Two coupled potential curves

(a) A particle on the line with two internal states has H = −d²/dx² + [[V₁, C], [C, V₂]] (ħ²/2m = 1), with V₁ = 4x², V₂ = x² − 4x + 2 and C = 2. Enclose its lowest energy E₀.
(b) As in (a), with C = 5.

Bounds are rounded outwards (lower ones down, upper ones up). Gaps and percentages come from the rounded numbers as printed.

(a) Each channel obeys −d²/dx² ≥ W′ − W² with a W of its own. So with Uᵢ = Vᵢ + Wᵢ′ − Wᵢ², H ≥ E if U₁ > E and (U₁ − E)(U₂ − E) ≥ C² everywhere.

The uncoupled oscillators' W₁ = 2x and W₂ = x − 2 give the constants 2 and −1, so E₀ ≥ 1/2 − √((3/2)² + 4) = −2.

Take W₁ = W₂ = x/2 − 1, and E = −9/5. Then
  U₁ − E = 15x²/4 + x + 13/10 = (15/4)(x + 2/15)² + 37/30
  U₂ − E = 3x²/4 − 3x + 33/10
  (U₁ − E)(U₂ − E) − C² = 45x⁴/16 − 21x³/2 + 207x²/20 − 3x/5 + 29/100 = (45/16)x²(x − 28/15)² + (11/20)(x − 6/11)² + 139/1100
so E₀ ≥ −9/5 = −1.8.

Upper bound. Put exp(−a(x − bᵢ)²/2) in channel i, with overlap exp(−a(b₁ − b₂)²/4). For a = 1, b₁ = 3/4 and b₂ = 7/4, the channels' energies are 1/2 + 2 + 9/4 = 19/4 and 1/2 + 1/2 − 31/16 = −15/16, and their coupling is 2e^(−1/4). So E₀ ≤ 61/32 − √((91/32)² + 4e^(−1/2)) < −1.336.

So −1.800 ≤ E₀ ≤ −1.336, a gap of 53% of the height above the lower adiabatic curve's minimum (0.882). Numerically (uncertified) E₀ ≈ −1.3480. On the same scale the lower bounds −2.000 and −1.800 miss it by 74% and 51%, and the upper by 1.4%.

(b) The uncoupled oscillators' W₁ = 2x and W₂ = x − 2 give the constants 2 and −1, so E₀ ≥ 1/2 − √((3/2)² + 25) = 1/2 − √109/2 > −4.721.

Take W₁ = W₂ = 2x/3 − 1/3, and E = −23/6. Then
  U₁ − E = 32x²/9 + 4x/9 + 79/18 = (32/9)(x + 1/16)² + 35/8
  U₂ − E = 5x²/9 − 32x/9 + 115/18
  (U₁ − E)(U₂ − E) − C² = 160x⁴/81 − 1004x³/81 + 1273x²/54 − 1034x/81 + 985/324 = (160/81)(x² − 251x/80 + 1)² + (20/621)(x − 23/4)² + 1213x²/8280
so E₀ ≥ −23/6 > −3.834.

Take W₁ = 3x/2 − 7/10 and W₂ = 7x/10 − 7/10, and E = −69/20. Then
  U₁ − E = 7x²/4 + 21x/10 + 223/50 = (7/4)(x + 3/5)² + 383/100
  U₂ − E = 51x²/100 − 151x/50 + 283/50
  (U₁ − E)(U₂ − E) − C² = 357x⁴/400 − 2107x³/500 + 7297x²/1250 − 1979x/1250 + 609/2500 = (357/400)(x² − 602x/255 + 2/5)² + (1024/39375)(x + 63/32)² + 16523x²/133875
so E₀ ≥ −69/20 = −3.45.

For a = 1, b₁ = 1/2 and b₂ = 1, the channels' energies are 1/2 + 2 + 1 = 7/2 and 1/2 + 1/2 − 1 = 0, and their coupling is 5e^(−1/16). So E₀ ≤ 7/4 − √((7/4)² + 25e^(−1/8)) < −3.262.

So −3.450 ≤ E₀ ≤ −3.262, a gap of 18% of the height above the lower adiabatic curve's minimum (1.07). Numerically (uncertified) E₀ ≈ −3.3268. On the same scale the lower bounds −4.721, −3.834 and −3.450 miss it by 130%, 47% and 12%, and the upper by 6.1%.